12 repelling beads joined by 11 springs into a tree

Classical beads a to l move in three dimensions. Each of the springs ab, bc, bj, bk, bl, cd, ci, de, df, dg, dh has the energy r²/2, and each of the 66 pairs of beads adds −ln r, r being their distance. Springs can cross. Enclose the lowest energy E₀.

Bounds are rounded outwards (lower ones down, upper ones up), the best c down, and energies in other dimensions up. Unless stated otherwise, gaps come from the printed bounds.

For any w > 0, −ln r ≥ m(w) − wr²/2 with m = (1 + ln w)/2, and equality at w = 1/r². Giving each pair a weight w leaves Σ m(w) plus a quadratic form in the positions, with the matrix Ω = L − L(w), where L is the springs' graph Laplacian and L(w) that of the weights. So Ω ⪰ 0 proves E₀ ≥ Σ m(w).

Equal weights. The degrees are 1, 5, 3, 5, 1, 1, 1, 1, 1, 1, 1, 1, and det(λ − L) = λ(λ − 1)⁶(λ − 3)(λ² − 6λ + 1)(λ² − 7λ + 4). Its lowest nonzero root, 0.17157, must cover the eigenvalue 12w of L(w), so w = 0.01429 (rounded down) and E₀ ≥ −107.20.

Paths. There are 11, 23, 16, 16 pairs at graph distances D = 1, 2, 3, 4. Try w = c/D². By Cauchy–Schwarz a pair's r² is at most D times the sum of r² along a shortest path, so it loads each spring there by c/D, shared equally among such paths. The loads, divided by c, are
bc cd: 1 + 6/2 + 12/3 + 16/4 = 12
ab bj bk bl de df dg dh: 1 + 4/2 + 2/3 + 4/4 = 4.6667
ci: 1 + 2/2 + 8/3 = 4.6667
Loads up to 1 keep Ω ⪰ 0, so c ≈ 0.08333. The unrounded c gives m ≈ −0.7425, −1.4356, −1.8411, −2.1287 and E₀ ≥ −104.71. Testing Ω directly allows c = 0.1285, for −90.42.

Free weights. E is convex in the Gram matrix of the beads, so its minimum in 11 dimensions is easy to find, and its unrounded distances give the best w, here rounded down.
pairs | D | r | w | m | r in 3D
ab bj bk bl de df dg dh | 1 | 1.910 | 0.274 | −0.1473 | 1.90–1.93
bc cd | 1 | 4.184 | 0.0571 | −0.9315 | 4.19
ci | 1 | 1.351 | 0.547 | 0.1983 | 1.33
ac ce cf cg ch cj ck cl | 2 | 5.512 | 0.0329 | −1.2071 | 5.49–5.57
aj ak al ef eg eh fg fh gh jk jl kl | 2 | 2.545 | 0.154 | −0.4354 | 2.20–3.15
bd | 2 | 8.330 | 0.0144 | −1.6203 | 8.34
bi di | 2 | 4.515 | 0.049 | −1.0080 | 4.51
ad be bf bg bh dj dk dl | 3 | 9.557 | 0.0109 | −1.7595 | 9.46–9.75
ai ei fi gi hi ij ik il | 3 | 5.791 | 0.0298 | −1.2566 | 5.48–6.14
ae af ag ah ej ek el fj fk fl gj gk gl hj hk hl | 4 | 10.756 | 0.00864 | −1.8757 | 10.30–11.05
Ω has the diagonal 0.156, 3.74, 2.076, 3.74, 0.156, 0.156, 0.156, 0.156, 0.117, 0.156, 0.156, 0.156, and exact elimination finds only the positive pivots 0.156, 0.358, 0.326, 1.76, 0.001, 0.001, 0.001, 0.0005, 0.0005, 0.001, 0.0009. So E₀ ≥ −75.51. Weights of 14 digits (0.02 s) give −75.46, and with the best of 150 descents in 3D,
−75.46 ≤ E₀ ≤ −75.09.

Relative to the spring energy, which the virial theorem fixes at 33, the gap is 97% with equal weights, 90% with paths, 46% with the best c and 1.1% with free weights. The relaxed optimum spans 8 dimensions (numerically), with Σx² = 256, 3.24, 3.24, 3.24, 3.24, 3.24, 3.24, 3.12 along its principal axes. The trial has Σx² = 257, 12.3, 9.90. Of the gap, from unrounded values, under 0.1% is the quadratic form Ω, and the tangents lose over 99.9%, led by the rows of aj (93.8%), ai (3.7%) and ae (2.0%). The best energies found in 1D (−68.50) and in 2D (−73.97) obey the same bound.